Lower bounds from spin-reflection positivity for a 14-site piece of the square lattice in the attractive Hubbard model

The sites, with one orbital each, lie on a square grid:

 1   2   3   4   5
 6   7       8   9
10  11  12  13  14

The 18 nearest-neighbour bonds are 1–2–3–4–5, 6–7, 8–9, 10–11–12–13–14, 1–6, 2–7, 4–8, 5–9, 6–10, 7–11, 8–13 and 9–14. The Hamiltonian is H = −t Σ hᵢⱼ + U Σ nᵢ↑nᵢ↓, where hᵢⱼ = Σσ (c†ᵢσ cⱼσ + h.c.) hops along a bond. Here t = 1 and U = −8, so energies are in units of t.

E(N) is the lowest energy of this finite lattice model with N electrons. We certify E(6) and its even neighbours.

Bounds are rounded outwards (lower ones down, upper ones up), unless marked ≈. Differences and percentages come from the printed numbers, and errors marked < are rounded up.

Every multiplet of 6 electrons has a state with three of each spin. Its amplitudes form a 364×364 matrix W, indexed by the up and down occupations a and b. H acts as L(W) = TW + WT + D∘W, where T is the one-body operator for three spinless fermions, ∘ multiplies entries and D(a, b) = −8a·b. So D is minus a Gram matrix.

Replacing a Hermitian W by |W| can't raise that term and changes no other, so some lowest state has W₀ ⪰ 0 (Lieb). If W ≻ 0 and L(W) ⪰ eW, then E(6) tr(W₀W) = tr(W₀L(W)) ≥ e tr(W₀W). This matrix form of Barta's bound needs only 364×364 factorizations for 132,496 amplitudes. The one-electron levels are ±2.646, ±2.414, ±1.732, ±1 (twice), ±0.414 and 0 (twice). W = 1 has L(W) = 2T − 24, so the lowest three give e ≈ 2×(−6.792) − 24 = −37.584. The best determinant found gives −26.28932 and a converged Lanczos vector −27.57174. Errors below are measured from the latter, as shares of the correlation energy between the two, 1.28242.

The matrix exp(−βT) is a number-projected BCS state, and multiplying its entries by exp(−gD), a Gutzwiller factor, keeps it positive. With tr W² = 1 and δ = 10⁻⁷ added to the diagonal, the largest e and the Rayleigh quotient bracket E(6) (a dash is below −100):

β | g = 0 | g = 0.05 | g = 0.1 | g = 0.2 | g = 0.3
0.1 | [−33.0, −26.0] | [−34.3, −25.5] | [−35.3, −25.0] | [−36.5, −24.5] | [−37.1, −24.2]
0.2 | [−29.8, −27.00] | [−31.7, −26.5] | [−33.3, −25.9] | [−35.4, −24.9] | [−36.6, −24.4]
0.3 | [−40, −27.07] | [−29.6, −27.06] | [−31.5, −26.5] | [−34.4, −25.3] | [−36.1, −24.6]
0.5 | [−91, −25.8] | [−35.2, −27.17] | [−28.9, −27.20] | [−32.6, −26.0] | [−35.0, −25.0]
1 | [–, −22.3] | [−54, −25.4] | [−33.4, −27.05] | [−30.1, −26.82] | [−33.2, −25.5]
2 | [–, −19.9] | [−66, −23.1] | [−42, −25.6] | [−33.4, −26.87] | [−33.2, −25.8]

The best lower bound here, at β = 0.5 and g = 0.1, errs by 104%, and the best upper bound, at the same point, by 29%. Lanczos vectors grown from W = 1 needn't be positive, so δ is tuned for their lower bounds.

steps | least eigenvalue of W | δ | E(6) ≥ | error | E(6) ≤ | error
4 | −8×10⁻⁴ | 0.03 | −29.55 | 154% | −27.196 | 29%
8 | −0.006 | 0.03 | −29.59 | 157% | −27.491 | 6.3%
12 | −0.003 | 0.03 | −31.41 | 299% | −27.556 | 1.2%
16 | −0.004 | 0.03 | −31.78 | 328% | −27.5693 | 0.19%
24 | 3×10⁻⁴ | 3×10⁻⁴ | −28.08 | 40% | −27.57165 | 0.0070%
32 | 2×10⁻⁴ | 10⁻⁴ | −27.85 | 22% | −27.57174 | <0.0008%

After 114 Lanczos steps, W's eigenvalues begin 0.353, 0.282, 0.226, 0.182 and 0.182. With δ = 10⁻⁹ it proves −27.57175 ≤ E(6) ≤ −27.57174, in 0.9 s. Other sectors go the same way.

N | size of W | free electrons | E(N) ≥ | E(N) ≤ | E(N) − E(N − 2)
2 | 14 | −5.292 | −9.3387 | −9.3386 | –
4 | 91 | −10.120 | −18.6406 | −18.6405 | [−9.3020, −9.3018]
6 | 364 | −13.584 | −27.5718 | −27.5717 | [−8.9313, −8.9311]
8 | 1001 | −15.584 | −36.3516 | −36.3515 | [−8.7799, −8.7797]

So at N = 6 the next pair costs 0.1512 to 0.1516 more than the last, against 1.464 for free electrons.